Cluster expansion of a lattice gas on the Shastry–Sutherland lattice: how to share the energy among clusters

The infinite Shastry–Sutherland lattice has sites (1,−2), (−2,−1), (2,1), (−1,2), repeated with periods (6,0) and (0,6), with metric R² = x² + y². Each site has an occupation n = 0 or 1, and H = Σ V nᵢnⱼ + Σ W nᵢnⱼnₖ − Σ μ nᵢ, counting each pair once, with couplings labelled by symmetry class. W acts on every image of the triangle (2,1), (−1,2), (1,4) (1 per site).

class | R² | example | pairs per site
1 | 8 | (4,−1) to (2,1) | 1/2
2 | 10 | (2,1) to (−1,2) | 2
5 | 34 | (1,−2) to (−4,1) | 2

Bound the ground-state energy per site, E₀, for (V₁, V₂, V₅, W, μ) = (5, 3, −1, 1, 4), (8, 8, −2, 2, 13) and (3, 1, 1, −1, 7).

With spatial averages θ = ⟨n⟩, P = ⟨nᵢnⱼ⟩ and T = ⟨nᵢnⱼnₖ⟩, the energy per site is E = (1/2)V₁P₁ + 2V₂P₂ + 2V₅P₅ + WT − μθ. If a cluster's energy ε averages to E over its symmetry images, then E₀ ≥ min ε. Equal shares divide each coefficient by the number of such terms in the cluster. Optimized shares, from a linear program, move weight between terms that are congruent under the lattice's symmetries. Consistent marginals also allow differences of congruent products that are not in H, which average to zero too. Every bound is checked exactly on all states. The clusters need not be nested, and a site's letter also stands for its value.

sites | cluster | terms in θ, P₁, P₂, P₅, T | states up to symmetry
4 | a (4,−1), b (2,1), c (−1,2), d (1,4) | 4, 2, 2, 2, 1 | 12
6 | a (5,−4), b (7,−2), c (4,−1), d (2,1), e (−1,2), f (1,4) | 6, 3, 4, 4, 2 | 24
8 | a (−1,−4), b (1,−2), c (−2,−1), d (4,−1), e (−4,1), f (2,1), g (−1,2), k (1,4) | 8, 4, 8, 8, 4 | 70
10 | a (−1,−4), b (5,−4), c (1,−2), d (7,−2), e (4,−1), f (2,1), g (−1,2), k (5,2), l (1,4), m (7,4) | 10, 5, 8, 8, 4 | 312
12 | a (2,−5), b (−1,−4), c (−5,−2), d (1,−2), e (−2,−1), f (4,−1), g (−4,1), k (2,1), l (−1,2), m (5,2), o (1,4), p (−2,5) | 12, 4, 16, 8, 8 | 1044

The 4-site cluster can be checked by hand. The table below lists its states up to symmetry, with their sums of the terms in θ, P₁, P₂, P₅, T, and their energies.
For (5, 3, −1, 1, 4), equal shares for (θ, P₁, P₂, P₅, T) are (−1, 5/4, 3, −1, 1), which gives ε₁ ≥ −15/4. Adding −(2/3)(c + d) − (2/3)b + 2a + (17/12)cd − (17/12)ab, which averages to 0, gives ε₁′ ≥ −5/3.
For (8, 8, −2, 2, 13), equal shares are (−13/4, 2, 8, −2, 2), which gives ε₂ ≥ −47/4. Adding −(39/20)(c + d) − (39/20)b + (117/20)a + (23/5)cd − (23/5)ab, which averages to 0, gives ε₂′ ≥ −26/5.
For (3, 1, 1, −1, 7), equal shares are (−7/4, 3/4, 1, 1, −1), which gives ε₃ ≥ −7/2. Adding −(1/4)(c + d) + (7/12)b − (1/12)a + (7/12)cd − (7/12)ab, which averages to 0, gives ε₃′ ≥ −17/6.

abcd | sums of its terms | 4ε₁ | 6ε₁′ | 4ε₂ | 5ε₂′ | 4ε₃ | 6ε₃′
0000 | 0, 0, 0, 0, 0 | 0 | 0 | 0 | 0 | 0 | 0
0001 | 1, 0, 0, 0, 0 | −4 | −10 | −13 | −26 | −7 | −12
0011 | 2, 1, 0, 0, 0 | −3 | −4 | −18 | −19 | −11 | −16
0100 | 1, 0, 0, 0, 0 | −4 | −10 | −13 | −26 | −7 | −7
0101 | 2, 0, 1, 0, 0 | 4 | −2 | 6 | −12 | −10 | −13
0111 | 3, 1, 2, 0, 1 | 21 | 28 | 41 | 45 | −14 | −17
1000 | 1, 0, 0, 0, 0 | −4 | 6 | −13 | 13 | −7 | −11
1001 | 2, 0, 0, 1, 0 | −12 | −10 | −34 | −23 | −10 | −17
1011 | 3, 1, 0, 2, 0 | −15 | −10 | −47 | −26 | −10 | −15
1100 | 2, 1, 0, 0, 0 | −3 | −5 | −18 | −26 | −11 | −17
1101 | 3, 1, 1, 1, 0 | 1 | −3 | −7 | −22 | −10 | −17
1111 | 4, 2, 2, 2, 1 | 14 | 21 | 20 | 25 | −10 | −15

For (5, 3, −1, 1, 4), take particles only where y ≡ 1, 5 mod 9 (12-site cell). Its moments (θ, P₁, P₂, P₅, T) are (1/3, 0, 0, 1/6, 0), so E₀ ≤ −5/3. The table gives a lowest state of each cluster under equal shares, and its lower bounds. Gaps, in brackets, are relative to the ordering energy (a uniformly random configuration’s energy minus this one’s), −1/4 + 5/3 = 17/12. Consistent marginals gain nothing over optimized shares on these clusters.

sites | lowest state | equal | optimized
4 | 1011 | −15/4 (147%) | −5/3
6 | 001011 | −13/6 (35%) | −5/3
8 | 10011001 | −3 (94%) | −5/3
10 | 1000101011 | −5/2 (59%) | −5/3
12 | 010001100010 | −7/3 (47%) | −5/3

So E₀ = −5/3. On 4 sites equal shares pick 1011, which, averaged over the cluster's symmetries, gives ⟨ab⟩ = 0 but ⟨cd⟩ = 1, although these are congruent.

For (8, 8, −2, 2, 13), take particles only where y ≡ 1, 5, 8, 10 mod 12 (8-site cell). Its moments are (1/2, 1/4, 1/8, 3/8, 0), so E₀ ≤ −5. Gaps, in brackets, are relative to the ordering energy, −9/4 + 5 = 11/4. An entry “same” repeats the bound to its left.

sites | lowest state | equal | optimized | marginals
4 | 1011 | −47/4 (245%) | −26/5 (7.3%) | same
6 | 001011 | −43/6 (79%) | −26/5 (7.3%) | same
8 | 10011001 | −17/2 (127%) | −5 | same
10 | 1000101011 | −77/10 (98%) | −26/5 (7.3%) | −5
12 | 111001100111 | −20/3 (61%) | −5 | same

So E₀ = −5. On 10 sites optimized shares still allow 0000101010 (2/5), 0011000110 (1/5), 1000110001 (1/5) and 1011000111 (1/5), which give ⟨bk⟩ = 1/5 but ⟨ab⟩ = 1/10.

For (3, 1, 1, −1, 7), take vacancies only where y ≡ 1, 2 mod 9 (12-site cell). Its moments are (2/3, 1/3, 1/2, 1/3, 1/3), so E₀ ≤ −17/6. Gaps, in brackets, are relative to the ordering energy, −9/4 + 17/6 = 7/12. Consistent marginals gain nothing over optimized shares on these clusters.

sites | lowest state | equal | optimized
4 | 0111 | −7/2 (114%) | −17/6
6 | 110011 | −11/3 (143%) | −17/6
8 | 01111110 | −3 (29%) | −17/6
10 | 1111001111 | −22/5 (269%) | −17/6
12 | 101010111101 | −11/3 (143%) | −17/6

So E₀ = −17/6.

The linear programs for the two largest clusters took 0.1 s on 10 sites and 0.4 s on 12 sites.